Frustrating spins 3/2 and 5/2 on a butterfly

Sites 1, 3, 4 have spin s = 5/2; site 2 has spin s = 3/2. H = Σ J Sᵢ·Sⱼ over 5 bonds:
J = 2 on 1–2
J = 1 on 2–3, 2–4
J = x on 1–3, 1–4
As x rises from 0, bound the first point x* at which the ground state's total spin changes.

Bounds are rounded outwards (lower ones down, upper ones up), and the intercepts and slopes of the states' lines are rounded up. Percentages come from the printed bounds.

Write H = A + xB. For x ≤ 0, Lieb–Mattis applies to the sublattices {1,3,4} and {2}, of spins 3×5/2 = 15/2 and 3/2, so S = 6. Let E be the lowest energy with S = 6, and F that of the other 9 sectors. Certified diagonalization (<0.1 s) gives, at x = 0:
S | multiplets | energy ≥ | slope ⟨B⟩ ≤
2 | 17 | −11.723 | 2.402
3 | 19 | −13.040 | 4.861
4 | 18 | −14.407 | 7.342
5 | 14 | −15.806 | 9.834
6 | 10 | −17.226 | 12.332
7 | 6 | −8.019 | 12.236
8 | 3 | 2.694 | 12.274
9 | 1 | 14.999 | 12.501
The 2 sectors left out have energy ≥ −10.501.

Split B into solvable pieces, with S(…) summing spins:
  S₁·S(3,4) ≥ −(5/2)×(5 + 1) = −15
So B ≥ −15. By Weyl, F ≥ −15.806 − 15x while E's state at x = 0 gives E ≤ −17.225 + 12.332x, so x* ≥ 1.419/27.332 ≥ 0.0519.

E and F are concave, so they lie above their chords and below their states' lines ⟨A⟩ + x⟨B⟩. The spin holds while one of E's lines is under F's chords, and has changed once one of F's lines is under E's chords. A coarse scan first finds the spin changed at x = 0.5, so start there.
x = 0.5: E ≥ −11.112 with line −17.14 + 12.058x, and F ≥ −13.692 (S = 3) with line −9.43 − 8.522x.
  −17.225 + 12.332x minus F's chord is −1.419 at 0 and 2.633 at 0.5, so x* ≥ 0.5×1.419/4.052 ≥ 0.17.
  −9.43 − 8.522x minus E's chord is 7.796 at 0 and −2.579 at 0.5, so x* ≤ 0.5×7.796/10.375 ≤ 0.38.
x = 0.3: E ≥ −13.541 with line −17.205 + 12.218x, and F ≥ −13.523 (S = 5) with line −14.843 + 4.405x.
  [0, 0.3] is safe: at worst, at 0.3, −13.539 < −13.523.
  −17.205 + 12.218x minus F's chord is −0.0166 at 0.3 and 2.596 at 0.5, so x* ≥ 0.3 + 0.2×0.0166/2.6126 ≥ 0.3012.
  −14.843 + 4.405x minus E's chord is 0.0195 at 0.3 and −1.5285 at 0.5, so x* ≤ 0.3 + 0.2×0.0195/1.548 ≤ 0.3026.
x = 0.303: E ≥ −13.5039 with line −17.2051 + 12.2156x, and F ≥ −13.5094 (S = 5) with line −14.8426 + 4.4006x.
  −17.2051 + 12.2156x minus F's chord is −0.01742 at 0.3 and 0.0056268 at 0.303, so x* ≥ 0.3 + 0.003×0.01742/0.0230468 ≥ 0.3022.
  −14.8426 + 4.4006x minus E's chord is 0.01858 at 0.3 and −0.0053182 at 0.303, so x* ≤ 0.3 + 0.003×0.01858/0.0238982 ≤ 0.3024.

So 0.3022 ≤ x* ≤ 0.3024. The width is 0.066% of the lower end, and Weyl's bound reached 17% of that end. Classical spins start to cant near 0.300. Further diagonalization finds a ground state with S = 5 at x = 0.303; S = 3 at x = 0.5; S = 2 or 3 (tied to rounding) at x = 1; S = 2 at x = 1.5 and 2; S = 1 or 2 (tied to rounding) at x = 3; S = 1 at x = 5 and 10.